Levels of a sum of two powers, bounded by its classical partition function

In the continuum in three dimensions, H = −∇² + V(r) (ħ = 1, mass ½), with V(r) = r^(3/2) + 4√r. Bound the lowest level E for ℓ = 0, 1, 2, 4, 7, 9 and 10, from integrals of the Boltzmann factor e^(−tV). Errors, in brackets, are relative to the kinetic energy.

Bounds are rounded outwards (lower ones down, upper ones up). Errors come from the printed numbers, unless stated otherwise.

Dividing out r^ℓ makes each of these levels a ground state in D = 3 + 2ℓ dimensions. There the classical partition function is Z = cJ/t^(D/2), with J = ∫r^(D−1) e^(−tV) dr and c = 2^(1−D)/Γ(D/2). Golden–Thompson gives e^(−tE) ≤ Z for every t (Symanzik's bound). One can instead bound the kinetic energy by the density's entropy (log-Sobolev), and then use Gibbs' variational principle. That raises the bound to E ≥ (D ln(e/2) − ln Z)/t, which is exact for an oscillator. For comparison, Hardy's inequality gives E ≥ min[V + 0.25(D − 2)²/r²]. From above, ψ = e^(−tV/2) has the energy ⟨V⟩ + 0.25t²⟨V′²⟩, where V′ = 2/√r + 1.5√r. Integrals are enclosed in interval arithmetic, and errors are measured from the middle of a validated node count's interval.

For ℓ = 0, D = 3, c = 1/(2√π) and 6.8606 < E < 6.8607, with a kinetic energy near 1.82.
- Hardy's inequality gives the minimum of V + 0.25/r², at r ≈ 0.51, so E ≥ 4.18 (147%).
- Symanzik, at t = 1: J ≈ 0.01110 and ln Z ≈ −5.766, so E ≥ 5.76 (60%).
- Log-Sobolev, at t = 0.83: J ≈ 0.024360, so tE is at least about 0.9206 + 4.7008, and E ≥ 6.772 (4.9%). Numerically, Gibbs' step causes 83% of the unrounded error.
- The trial state, at t = 0.73: ⟨V⟩ ≈ 5.473 and ⟨V′²⟩ ≈ 13.990, so E ≤ 7.34 (26%).

The log-Sobolev bound in the other sectors:
ℓ | c | t | J | ln Z | lower
1 | 1/(12√π) | 0.97 | 0.012470 | −7.3656 | 9.175 (2.5%)
2 | 1/(120√π) | 1.06 | 0.014907 | −9.7697 | 11.243 (1.6%)
4 | 1/(30240√π) | 1.2 | 0.074698 | −14.4864 | 14.884 (0.88%)
7 | 1/(518918400√π) | 1.33 | 7.9467 | −20.9909 | 19.704 (0.49%)
9 | 1/(670442572800√π) | 1.4 | 421.09 | −25.2937 | 22.669 (0.37%)
10 | 1/(28158588057600√π) | 1.43 | 3826.1 | −27.4049 | 24.099 (0.32%)

The other two lower bounds, the trial state's upper bound, and the true level with its uncertified kinetic energy:
ℓ | Hardy | Symanzik | trial state | E between | ⟨T⟩
1 | 7.20 (79%) | 7.74 (58%) | 9.53 (11%) | 9.2402 and 9.2403 | 2.59
2 | 9.51 (54%) | 9.42 (57%) | 11.52 (6.8%) | 11.2959 and 11.2960 | 3.30
4 | 13.37 (34%) | 12.35 (56%) | 15.08 (3.4%) | 14.9244 and 14.9245 | 4.60
7 | 18.35 (22%) | 16.20 (55%) | 19.85 (1.8%) | 19.7351 and 19.7352 | 6.39
9 | 21.38 (18%) | 18.55 (55%) | 22.790 (1.2%) | 22.6965 and 22.6966 | 7.51
10 | 22.83 (16%) | 19.69 (55%) | 24.215 (1.1%) | 24.1251 and 24.1252 | 8.06

Hardy beats Symanzik for ℓ = 2, 4, 7, 9 and 10, but never beats log-Sobolev here.